A stack of four layers of electrons and holes

Fermions with the Coulomb interaction fill parallel planes, each with density 1/(πr_s²) and a neutralizing background in that plane, with no tunnelling. In Hartree units, we bound the ground-state energy per particle, ε, for d = 3, 15 and 20.

Layer | Height z | Charge | r_s | Flavours | Principal masses
1 | 0 | −1 | 10 | 6 | 2, 4
2 | d | −1 | 10 | 2 | 1, 9
3 | 2d | 1 | 6 | 4 | 1, 5
4 | 3d | −1 | 10 | 1 | 1, 4

Bounds on ε are rounded outwards (lower ones down, upper ones up). Gaps and the trial's gain come from the printed numbers.

A layer with ν flavours has kinetic energy at least t = 1/(ν m r_s²), and its Fermi sea has the exchange energy −8/(3π√ν r_s), with m the masses' geometric mean and exchange reduced by the ellipse. From above, each layer is independently a sea, a polarized sea or a crystal (a polarized determinant of Gaussians on a triangular lattice). Let x be its share of the particles.

Layer | Share x | t | Exchange | Best state | Kinetic | Potential
1 | 9/52 | 0.000589 | −0.0344 | crystal | 0.00887 | −0.1013
2 | 9/52 | 0.001667 | −0.0558 | crystal | 0.0111 | −0.0994
3 | 25/52 | 0.003106 | −0.0680 | crystal | 0.0289 | −0.1624
4 | 9/52 | 0.005000 | −0.0824 | crystal | 0.0125 | −0.0994
So Σxt = 0.0027 and ε ≤ −0.110.

From below (Onsager, Lieb–Narnhofer), smear each charge of layer i, and its background, over a ball of radius Rᵢ, and let zᵢⱼ be the layers' distances. By Newton's theorem that can only lower repulsion, and leaves attraction alone if Rᵢ + Rⱼ ≤ zᵢⱼ. The smeared energy is positive, once the self-energies 3x/(5R) are added. A sheet's potential is −2πn|z|, so unsmearing the backgrounds costs xᵢ⟨|zᵢⱼ + h − h′| − zᵢⱼ⟩/r_s,j² for each ordered pair of layers, h and h′ being heights in their balls. Within a layer that's 18xR/(35r_s²). For hollow shells 3/5 and 18/35 become 1/2 and 2/3.

d = 3 | 1 | 2 | 3 | 4
R | 4.41 | 1.41 | 1.59 | 1.41
R/r_s | 0.44 | 0.14 | 0.27 | 0.14
self-energy | 0.0235 | 0.0736 | 0.1814 | 0.0736
own background | 0.0039 | 0.0013 | 0.0109 | 0.0013
Opposite charges about touch for 1–3 (4.41 + 1.59 ≤ 6), 2–3 (1.41 + 1.59 ≤ 3) and 3–4 (1.59 + 1.41 ≤ 3). The overlap 1–2 (4.41 + 1.41 > 3) costs 0.0004. So ε ≥ 0.0027 − 0.3521 − 0.0174 − 0.0004, which certifies −0.368.

d = 15 | 1 | 2 | 3 | 4
R | 10.7 | 8.9 | 6.1 | 8.9
R/r_s | 1.1 | 0.89 | 1.0 | 0.89
self-energy | 0.0097 | 0.0117 | 0.0473 | 0.0117
own background | 0.0095 | 0.0079 | 0.0419 | 0.0079
Opposite charges about touch for 2–3 (8.9 + 6.1 ≤ 15) and 3–4 (6.1 + 8.9 ≤ 15). The overlap 1–2 costs less than 0.0001. So ε ≥ 0.0027 − 0.0804 − 0.0672 − 0.0001, which certifies −0.145.

d = 20 | 1 | 2 | 3 | 4
R | 10.8 | 10.8 | 6.5 | 10.8
R/r_s | 1.1 | 1.1 | 1.1 | 1.1
self-energy | 0.0096 | 0.0096 | 0.0444 | 0.0096
own background | 0.0096 | 0.0096 | 0.0446 | 0.0096
The overlap 1–2 costs less than 0.0001. So ε ≥ 0.0027 − 0.0732 − 0.0734 − 0.0001, which certifies −0.144.

ε ≥ | d = 3 | d = 15 | d = 20
equal shells | −0.350 (R = 1.5) | −0.155 (R = 6.4) | −0.155 (R = 6.4)
unequal shells | −0.315 | −0.150 | −0.150
unequal balls | −0.368 | −0.145 | −0.144
best gap/0.113, the trial's gain over Σxt | 181% | 31% | 30%